Two-electron density-matrix bounds for CH₃CHS with C1–S at 2.3 Å, (8e, 8o)

The model geometry is Cs, with these bond lengths in Å: C1–S 1.62; C1–C2 1.49; C1–H1 1.10; C2–H2 1.09; C2–H3, C2–H4 1.10. Angles: S–C1–C2 126°, H2–C2–C1 112°, H3–C2–C1 110°, H1–C1–C2 115°. Dihedrals: H3–C2–C1–S −122°, H2–C2–C1–S 0°, H1–C1–C2–H2 180°. From there C1–S is set to 2.3 Å, the pieces moving rigidly. H is the Coulomb Hamiltonian of 8 electrons in the 8 natural orbitals of a ¹A′ CASSCF/cc-pVDZ solution, with 12 inner orbitals (10 a′, 2 a″) kept full. This finite model is defined by its integrals in double precision, and its lower bounds say nothing about the continuum.

Orbitals (Cs labels; main atomic weights):
1 (a′): σ(C2–H2); C2 2p 44%, H2 1s 39%
2 (a′): σ(C1–H1); H1 1s 42%, C1 2p 34%
3 (a′): σ(C1–S); S 3p 51%, C1 2p 36%
4 (a″): π(C1–S); S 3p 63%, C1 2p 36%
5 (a″): π*(C1–S); C1 2p 59%, S 3p 37%
6 (a′): σ*(C1–S); S 3p 48%, C1 2p 32%
7 (a′): σ*(C1–H1); H1 1s 52%, C1 2p 27%
8 (a′): σ*(C2–H2); H2 1s 49%, C2 2p 29%

The determinant Φ with occupations |22220000⟩ lies at −475.3994 hartree. E is H's lowest singlet eigenvalue, in millihartree (mEh) from there, and −E will be called the correlation energy. How closely does each positivity condition bound E, and what does it forbid?

Energy bounds are rounded outwards (lower ones down, upper ones up). The gaps and percentages that follow come from the printed numbers, and are rounded down where marked ≥.

⟨H⟩ is linear in the one- and two-electron density matrices (the moments), so its minimum under conditions that every state obeys is a lower bound, here certified in interval arithmetic. The minimizing moments are called the optimum. With annihilators a, occupations n = a†a and their total N, ⟨B†B⟩ ≥ 0 for any linear combination B of monomials aa (D), a†a† (Q) or a†a (G). For aaa (T1) or a†aa (T2), the three-electron terms cancel in ⟨B†B + BB†⟩ ≥ 0. The moments are spin-invariant, and obey the sum rules ⟨X(N − 8)⟩ = ⟨XS_z⟩ = 0 for X = 1 or a†a. So the 8 electrons form 10 singlet and 18 triplet pairs, as do the 8 holes. The 616 distinct moments fill blocks of these sizes.
operators | A′ | A″
D, Q, spin 0 | 24 | 12
D, Q, spin 1 | 16 | 12
G, spin 0 | 40 | 24
G, spin 1 | 40 | 24
T1, spin 1/2 | 94 | 74
T1, spin 3/2 | 26 | 30
T2, spin 1/2 | 288 | 224
T2, spin 3/2 | 120 | 104

H couples Φ by V = 143 mEh to a function with occupations |22202000⟩ that lies Δ = 240 above it, so those two alone reach about Δ/2 − √(V² + Δ²/4) = −67. Full CI (924 ¹A′ functions) gives a state Ψ with the leading weights |22220000⟩ 0.772, |22202000⟩ 0.116, |22111100⟩ 0.044, |22020200⟩ 0.027, |22002200⟩ 0.012, |02220002⟩ 0.0050 and occupations 1.983, 1.978, 1.866, 1.681, 0.319, 0.135, 0.021, 0.017. Ψ proves E ≤ −164.690 and is numerically exact, so a lower bound's gap to that is its own slack. Among cheaper upper bounds, CISD (87 functions) gives −141, CISDT (299 functions) gives −145.7 and CISDTQ (625 functions) gives −163.60.

In the ladder, Pauli caps each spin orbital at one electron. An eigenvalue is the least value of a condition's mean square over B with coefficients of norm 1, and the last column has those below −10⁻⁵ of the next two conditions, at each optimum.
conditions | E ≥ | gap | gap over −E | seconds | eigenvalues
D | −3979 | 3814.31 | 2316% | 0.2 | Q −3.0, G −12
D+Pauli | −2559 | 2394.31 | 1454% | 0.3 | Q −1.0, G −6.0
DQ | −664 | 499.31 | 303% | 0.3 | G −1.6, T1 −0.45
DG | −182.64 | 17.95 | 11% | 0.5 | Q −0.064, T1 −0.064
DQG | −177.28 | 12.59 | 7.6% | 0.3 | T1 −0.019, T2 −0.033
DQG+T1 | −169.29 | 4.60 | 2.8% | 0.7 | T2 −0.0061
DQG+T2 | −166.310 | 1.620 | 0.98% | 5.7 | T1 −0.00014
DQG+T1+T2 | −166.292 | 1.602 | 0.97% | 6.4 | –

D alone lets orbital 1 [σ(C2–H2)] hold 3.90 electrons, and Pauli closes 37% of the D gap.

The D+Pauli optimum violates Q, for example on orbital 1 [σ(C2–H2)]. For B = a†₁↑a†₁↓, B†B = (1−n₁↑)(1−n₁↓) = 1 − n₁↑ − n₁↓ + n₁↑n₁↓ has the mean 0.008 in Ψ, but −0.983 in that optimum. In all, Q closes 79% of the D+Pauli gap. Imposing this inequality alone gives E ≥ −2276, or 15% of the gain from Q.

The DQ optimum violates G, for example on orbitals 3 [σ(C1–S)], 4 [π(C1–S)], 5 [π*(C1–S)] and 6 [σ*(C1–S)]. Take B₁ = a†₅↑a₄↑, B₂ = a†₃↑a₆↑ and B₃ = a†₄↓a₅↓.
rounded mean of | Ψ | DQ
B₁†B₁ = n₄↑(1−n₅↑) = n₄↑ − n₄↑n₅↑ | 0.831 | 0.588
B₂†B₂ = (1−n₃↑)n₆↑ = n₆↑ − n₃↑n₆↑ | 0.058 | 0.327
B₃†B₃ = (1−n₄↓)n₅↓ = n₅↓ − n₄↓n₅↓ | 0.150 | 0.273
B₁†B₂ = a†₄↑a₅↑a†₃↑a₆↑ = −a†₃↑a†₄↑a₆↑a₅↑ | −0.030 | −0.374
B₁†B₃ = a†₄↑a₅↑a†₄↓a₅↓ = a†₄↑a†₄↓a₅↓a₅↑ | −0.322 | −0.427
B₂†B₃ = a†₆↑a₃↑a†₄↓a₅↓ = −a†₄↓a†₆↑a₅↓a₃↑ | 0.015 | −0.098
For B = B₁ + B₂ + B₃, the last column gives ⟨B†B⟩ = 0.588 + 0.327 + 0.273 − 2×0.374 − 2×0.427 − 2×0.098 = −0.610, against 0.365 in Ψ. In all, G closes 97% of the DQ gap. Imposing this 3×3 block alone gives E ≥ −654, or 2.1% of the gain from G. All of G on these 4 orbitals gives E ≥ −502, or 33% of that gain.

The DG optimum violates Q, for example on orbitals 2 [σ(C1–H1)], 4 [π(C1–S)] and 5 [π*(C1–S)]. Take B₁ = a†₅↑a†₅↓, B₂ = a†₄↑a†₄↓ and B₃ = a†₂↑a†₂↓.
rounded mean of | Ψ | DG
B₁†B₁ = (1−n₅↑)(1−n₅↓) = 1 − n₅↑ − n₅↓ + n₅↑n₅↓ | 0.816 | 0.832
B₂†B₂ = (1−n₄↑)(1−n₄↓) = 1 − n₄↑ − n₄↓ + n₄↑n₄↓ | 0.135 | 0.125
B₃†B₃ = (1−n₂↑)(1−n₂↓) = 1 − n₂↑ − n₂↓ + n₂↑n₂↓ | 0.008 | 0.012
B₁†B₂ = a₅↓a₅↑a†₄↑a†₄↓ = a†₄↑a†₄↓a₅↓a₅↑ | −0.322 | −0.316
B₁†B₃ = a₅↓a₅↑a†₂↑a†₂↓ = a†₂↑a†₂↓a₅↓a₅↑ | −0.013 | −0.081
B₂†B₃ = a₄↓a₄↑a†₂↑a†₂↓ = a†₂↑a†₂↓a₄↓a₄↑ | 0.005 | 0.000
For B = B₁ + 2B₂ + 2B₃, the last column gives ⟨B†B⟩ = 0.832 + 4×0.125 + 4×0.012 − 4×0.316 − 4×0.081 + 8×0.000 = −0.208, against 0.088 in Ψ. In all, Q closes 30% of the DG gap. Imposing this 3×3 block alone gives E ≥ −182.29, or 6.5% of the gain from Q. All of Q on these 3 orbitals gives E ≥ −182.22, or 7.8% of that gain.

The DQG optimum violates T1, for example on orbitals 3 [σ(C1–S)], 4 [π(C1–S)], 5 [π*(C1–S)] and 6 [σ*(C1–S)]. Take B₁ = a₅↓a₅↑a₃↑ and B₂ = a₆↑a₅↑a₄↓ (braces are anticommutators).
rounded mean of | Ψ | DQG
{B₁†, B₁} = n₃↑n₅↑n₅↓ + (1−n₃↑)(1−n₅↑)(1−n₅↓) = 1 − n₃↑ − n₅↑ − n₅↓ + n₃↑n₅↑ + n₃↑n₅↓ + n₅↑n₅↓ | 0.149 | 0.156
{B₂†, B₂} = n₄↓n₅↑n₆↑ + (1−n₄↓)(1−n₅↑)(1−n₆↑) | 0.003 | −0.001
{B₁†, B₂} = [n₅↑ + (1−n₅↑)]a†₃↑a†₅↓a₆↑a₄↓ = a†₃↑a†₅↓a₆↑a₄↓ | −0.015 | −0.032
The last column's −0.001 for B₂ is already impossible, and the cross term makes it worse. For B = B₁ + 3B₂, ⟨B†B + BB†⟩ = 0.156 − 9×0.001 − 6×0.032 = −0.045, against 0.086 in Ψ. In all, T1 closes 63% of the DQG gap. Imposing this 2×2 block alone gives E ≥ −176.90, or 4.8% of the gain from T1. All of T1 on these 4 orbitals gives E ≥ −174.91, or 30% of that gain.

The DQG optimum violates T2, for example on orbitals 3 [σ(C1–S)], 4 [π(C1–S)], 5 [π*(C1–S)] and 6 [σ*(C1–S)]. Take B₁ = a†₆↓a₅↓a₅↑ and B₂ = a†₃↓a₅↓a₄↑.
rounded mean of | Ψ | DQG
{B₁†, B₁} = n₅↑n₅↓(1−n₆↓) + (1−n₅↑)(1−n₅↓)n₆↓ = n₆↓ + n₅↑n₅↓ − n₅↑n₆↓ − n₅↓n₆↓ | 0.151 | 0.152
{B₂†, B₂} = (1−n₃↓)n₄↑n₅↓ + n₃↓(1−n₄↑)(1−n₅↓) | 0.005 | −0.001
{B₁†, B₂} = [n₅↓ + (1−n₅↓)]a†₃↓a†₅↑a₆↓a₄↑ = a†₃↓a†₅↑a₆↓a₄↑ | −0.015 | −0.032
The last column's −0.001 for B₂ is already impossible, and the cross term makes it worse. For B = B₁ + 3B₂, ⟨B†B + BB†⟩ = 0.152 − 9×0.001 − 6×0.032 = −0.049, against 0.106 in Ψ. In all, T2 closes 87% of the DQG gap. Imposing this 2×2 block alone gives E ≥ −176.89, or 3.6% of the gain from T2. All of T2 on these 4 orbitals gives E ≥ −174.46, or 26% of that gain.

The DQG+T1 optimum violates T2, for example on orbitals 2 [σ(C1–H1)], 3 [σ(C1–S)], 4 [π(C1–S)] and 6 [σ*(C1–S)]. Take B₁ = a†₄↓a₆↑a₄↑, B₂ = a†₃↓a₆↑a₃↑ and B₃ = a†₂↓a₆↑a₂↑.
rounded mean of | Ψ | DQG+T1
{B₁†, B₁} = n₄↑(1−n₄↓)n₆↑ + (1−n₄↑)n₄↓(1−n₆↑) = n₄↓ − n₄↑n₄↓ + n₄↑n₆↑ − n₄↓n₆↑ | 0.02916 | 0.03322
{B₂†, B₂} = n₃↑(1−n₃↓)n₆↑ + (1−n₃↑)n₃↓(1−n₆↑) | 0.01588 | 0.01370
{B₃†, B₃} = n₂↑(1−n₂↓)n₆↑ + (1−n₂↑)n₂↓(1−n₆↑) | 0.00315 | 0.00355
{B₁†, B₂} = [n₆↑ + (1−n₆↑)]a†₃↓a†₄↑a₄↓a₃↑ = a†₃↓a†₄↑a₄↓a₃↑ | −0.02063 | −0.02121
{B₁†, B₃} = [n₆↑ + (1−n₆↑)]a†₂↓a†₄↑a₄↓a₂↑ = a†₂↓a†₄↑a₄↓a₂↑ | −0.00092 | −0.00137
{B₂†, B₃} = [n₆↑ + (1−n₆↑)]a†₂↓a†₃↑a₃↓a₂↑ = a†₂↓a†₃↑a₃↓a₂↑ | −0.00053 | −0.00054
For B = 2B₁ + 3B₂ + B₃, the last column gives ⟨B†B + BB†⟩ = 4×0.03322 + 9×0.01370 + 0.00355 − 12×0.02121 − 4×0.00137 − 6×0.00054 = −0.00351, against 0.00829 in Ψ. In all, T2 closes 65% of the DQG+T1 gap. Imposing this 3×3 block alone gives E ≥ −169.26, or 1.0% of the gain from T2. All of T2 on these 4 orbitals gives E ≥ −169.24, or 1.7% of that gain.

The optima's moments, here and above, are uncertified. In this selection, n with no arrow counts both spins, and S is an orbital's spin.
rounded mean of | Ψ | DQG+T1+T2 | DQG+T1 | DQG | DQ
n₁ | 1.983 | 1.983 | 1.983 | 1.982 | 1.845
n₂ | 1.978 | 1.977 | 1.974 | 1.971 | 1.815
n₃ | 1.866 | 1.859 | 1.856 | 1.856 | 1.343
n₄ | 1.681 | 1.687 | 1.691 | 1.692 | 1.315
n₅ | 0.319 | 0.314 | 0.310 | 0.306 | 0.685
n₆ | 0.135 | 0.143 | 0.146 | 0.149 | 0.657
n₇ | 0.021 | 0.021 | 0.022 | 0.026 | 0.183
n₈ | 0.017 | 0.017 | 0.018 | 0.018 | 0.156
a†₅↑a†₅↓a₄↓a₄↑ | −0.322 | −0.316 | −0.316 | −0.319 | −0.427
a†₆↑a†₆↓a₃↓a₃↑ | −0.186 | −0.191 | −0.192 | −0.199 | −0.256
a†₈↑a†₈↓a₁↓a₁↑ | −0.080 | −0.080 | −0.081 | −0.083 | −0.104
S₃·S₄ | −0.031 | −0.032 | −0.032 | −0.035 | 0.023
S₃·S₆ | −0.014 | −0.014 | −0.022 | −0.027 | −0.002

So −166.292 ≤ E ≤ −164.690. CISD provably holds at least 141/177.28 ≥ 79.5% of the correlation energy by DQG, and 141/166.292 ≥ 84.7% by DQG+T1+T2.